Quantum Max Cut on a graph with 6 vertices and 7 edges, with weights

On 6 qubits, hᵢⱼ = (1 − SWAPᵢⱼ)/2 projects on a singlet. Bound the top eigenvalue λ of Σ w hᵢⱼ over the 7 edges:
w = 3 on 1–4, 3–4
w = 2 on 1–2, 2–3, 4–5, 4–6, 5–6

Bounds are rounded outwards (lower ones down, upper ones up). Percentages come from the printed bounds, and the share of λ that the matching achieves is rounded down.

Any state's score bounds λ from below. A maximum cut, {1,3,5,6} | {2,4}, misses 5–6, and scores 14/2 as a product state. Singlets on the matching 1–2, 3–4, 5–6 leave 1/4 on the other edges, and score 7 + 9/4 = 9.25.

From above, a star of d edges has Σh ≤ (d+1)/2, so the positive parts of 2⟨h⟩ − 1 form a fractional matching. Its dual, yᵢ + yⱼ ≥ w with y = 3 on {4} and 2 on {2,6} (0 elsewhere), gives λ ≤ (16 + 7)/2 = 11.5.

Squares of Hermitian operators are nonnegative, and expand by h² = h and {hᵢⱼ, hᵢₖ} = (hᵢⱼ + hᵢₖ − hⱼₖ)/2.
  (3 − 2(h₁₂ + h₂₃))² = 9 − 6(h₁₂ + h₂₃) − 2h₁₃, weight 2
  (3 − 2(h₁₄ + h₃₄))² = 9 − 6(h₁₄ + h₃₄) − 2h₁₃, weight 3
  (3 − 2(h₄₅ + h₄₆ + h₅₆))² = 9 − 6(h₄₅ + h₄₆ + h₅₆), weight 2
The weighted sum is ≥ 0, with constant 2×9 + 3×9 + 2×9 = 63. Dropping non-edges, each coefficient of −h should reach 6w:
  1–2, 2–3: 2×6 = 12
  1–4, 3–4: 3×6 = 18
  4–5, 4–6: 2×6 = 12
  5–6: 2×6 = 12
So λ ≤ 63/6 = 10.5.

An eigenstate of total spin 0 attains this, so λ = 10.5 exactly, and the stars are 9.5% off. At level k of a hierarchy, a semidefinite program finds the best sum of squares of degree-k polynomials in Paulis or swaps:
  Pauli level 1 (8 moments): λ ≤ 13.7501, 31% off
  swap level 1 (25 moments): λ ≤ 10.50001, <0.001% off

Total spin 3 scores 0. For each lower total spin S, the top eigenvalue, and its bound from swap level 1 with ⟨hS²⟩ = S(S+1)⟨h⟩ imposed:
  S = 2, irrep [5,1], dimension 6 − 1 = 5: x/2 ≈ 6.589, where x² − 15x + 24 = 0; bound 6.590
  S = 1, irrep [4,2], dimension 15 − 6 = 9: x/2 ≈ 9.129, where x⁴ − 42x³ + 603x² − 3450x + 6480 = 0; bound 9.147
  S = 0, irrep [3,3], dimension 20 − 15 = 5: 10.5; bound 10.501
Only S = 0 has a bound reaching λ.

By the printed squares alone, the matching achieves 9.25/10.5 ≥ 88.0% of λ.